An exciton in an anisotropic sheet

The reduced masses along x and y are 1 and 20. In effective atomic units H = ½p_x² + 0.025p_y² − 1/r. Enclose E, the lowest level with even parity under x → −x and even parity under y → −y, in the 2D continuum.

Bounds are rounded outwards (lower ones down, upper ones up). Gaps and percentages come from the printed numbers.

Lowering every inverse mass to 0.05 leaves a Coulomb level with n = 1/2, so E ≥ −1/(2·0.05·0.5²) ≥ −40.000. From above, the trial function e^(−λr) with n, abs(m) = 1/2, 0 has ⟨H⟩ = 0.2625λ² − 2λ, and λ = 3.8 gives E ≤ −3.809.

To prove E ≥ ε, show that H − ε has no negative eigenvalue. For a share t of the kinetic energy, write H − ε = [t(p² + λ²)/2 − 1/r] + W. The bracket is diagonal in the Sturmians, which are Coulomb functions with the common exponent λ and ⟨1/r⟩ = 1. Its entries are tλn − 1, with n = radial nodes + |m| + ½, so only the first few are negative. W is a sum of squares ‖Xψ‖². Projecting each Xψ on a few Sturmians can only lower it, and leaves a finite matrix (Bazley–Fox).

Take t = 0.05, λ = 20 and ε = −10.001, so that W = 0.475p_x² + 0.001. Drop the last term, which is positive. Let c₁ to c₁₂ be ψ's coefficients on (n, abs(m)) = (1/2, 0), (3/2, 0), (5/2, 0), (5/2, 2), (7/2, 0), (7/2, 2), (9/2, 0), (9/2, 2), (9/2, 4), (11/2, 0), (11/2, 2), (11/2, 4). The bracket is nonnegative on all others, and on these it gives
  −0.5c₁² + 0.5c₂² + 1.5c₃² + 1.5c₄² + 2.5c₅² + 2.5c₆² + 3.5c₇² + 3.5c₈² + 3.5c₉² + 4.5c₁₀² + 4.5c₁₁² + 4.5c₁₂².
Projected on n ≤ 9/2, the term in p_x² adds
  2.217(c₁ + (6/7)c₂ − (5/14)c₃ − (25√3/28)c₄ − (1/2)c₅ − (√15/4)c₆ − (9/14)c₇ − (9√5/28)c₈ − (5/14)c₁₀ − (√105/28)c₁₁)²
  + 4.071(c₂ + (3/4)c₃ + (√3/8)c₄ − (7/12)c₅ − (7√15/24)c₆ − (3/4)c₇ − (3√5/8)c₈ − (5/12)c₁₀ − (√105/24)c₁₁)²
  + 5.344(c₃ + (√3/6)c₄ + (5/9)c₅ + (√15/18)c₆ − c₇ − (√5/2)c₈ − (5/9)c₁₀ − (√105/18)c₁₁)²
  + 5.725(c₄ + (7√5/45)c₆ − (√15/15)c₈ − (2√105/15)c₉ − (√35/45)c₁₁ − (2√105/45)c₁₂)²
  + 5.278(c₅ + (√15/10)c₆ − c₁₀ − (√105/10)c₁₁)²
  + 5.542(c₆ − (√7/7)c₁₁ − (2√21/7)c₁₂)².
The sum has the diagonal 1.72, 6.20, 9.42, 13.2, 11.4, 17.0, 12.1, 14.6, 14.2, 12.4, 13.7, 15.2. Eliminating c₁₂ down to c₁ gives the pivots 15.2, 13.1, 7.38, 13.3, 11.5, 5.48, 10.7, 5.22, 7.94, 3.10, 1.66, 0.018. With no negative pivots, E ≥ −10.001.

Now every square is projected on n ≤ N + 1 and abs(m) ≤ max abs(m) + 1. The upper bound is Rayleigh–Ritz's on n ≤ N, with its own λ, and both are checked in interval arithmetic.
N | max abs(m) | functions | λ | t | lower | upper | gap/binding | seconds, given λ
1/2 | 0 | 1 | 25 | 0.047 | −15.3 | −3.8 | 1.6 | 0.03
3/2 | 1 | 2 | 25 | 0.047 | −14.9 | −3.8 | 1.5 | 0.03
5/2 | 2 | 4 | 20 | 0.049 | −9.9 | −5.6 | 0.60 | 0.03
9/2 | 4 | 9 | 20 | 0.042 | −8.5 | −6.48 | 0.28 | 0.03
13/2 | 6 | 16 | 20 | 0.039 | −7.88 | −6.87 | 0.14 | 0.04
19/2 | 9 | 30 | 20 | 0.037 | −7.58 | −7.06 | 0.072 | 0.04
27/2 | 10 | 54 | 25 | 0.023 | −7.40 | −7.167 | 0.032 | 0.05
39/2 | 12 | 98 | 30 | 0.016 | −7.296 | −7.206 | 0.012 | 0.07
55/2 | 15 | 168 | 40 | 0.009 | −7.258 | −7.218 | 0.0055 | 0.1
79/2 | 19 | 310 | 50 | 0.0057 | −7.240 | −7.2236 | 0.0023 | 0.2
111/2 | 24 | 572 | 60 | 0.004 | −7.2317 | −7.2246 | 9.8e-4 | 0.8
The binding energy obeys 7.2246 ≤ −E ≤ 7.2317, and relative gaps use its lower end. The earlier lower bounds fall short of the best upper one by 454% (heaviest mass) and 38% (the worked projection).

At N = 79/2 and ε = −7.240, W = 0.49715p_x² + 0.02215p_y² + 0.115. Without the term in p_x², the bound is −109; without p_y², the bound is −15.4.

Keeping only the lowest angular momenta, at N = 79/2 and the same λ, with t searched afresh:
max abs(m) | its weight in ψ at N = 111/2 (uncertified) | lower | upper
0 | 0.7592 | −14.8 | −3.8
2 | 0.1875 | −9.0 | −5.8
4 | 0.0395 | −7.74 | −6.73
6 | 0.0099 | −7.40 | −7.05
8 | 0.0027 | −7.293 | −7.163

The best Ritz function's moments (uncertified), with the first trial's in brackets, are ⟨1/r⟩ ≈ 14.4 (7.60), ⟨x²⟩ ≈ 0.0429 (0.0519), ⟨y²⟩ ≈ 0.00332 (0.0519), ⟨p_x²⟩ ≈ 9.21 (7.22) and ⟨p_y²⟩ ≈ 105 (7.22).

Other levels, bounded the same way:
sector | level | lower | upper | level − E ≥ | ≤
even in x, odd in y | 1 | −1.5668 | −1.5666 | 5.6578 | 5.6651
odd in x, even in y | 1 | −0.3708 | −0.3707 | 6.8538 | 6.8610
odd in x, odd in y | 1 | −0.2392 | −0.2391 | 6.9854 | 6.9926

Varying the mass along y:
mass along y | binding at least | at most
6 | 4.5306 | 4.5344
14 | 6.3324 | 6.3397
20 | 7.2246 | 7.2317
28 | 8.142 | 8.156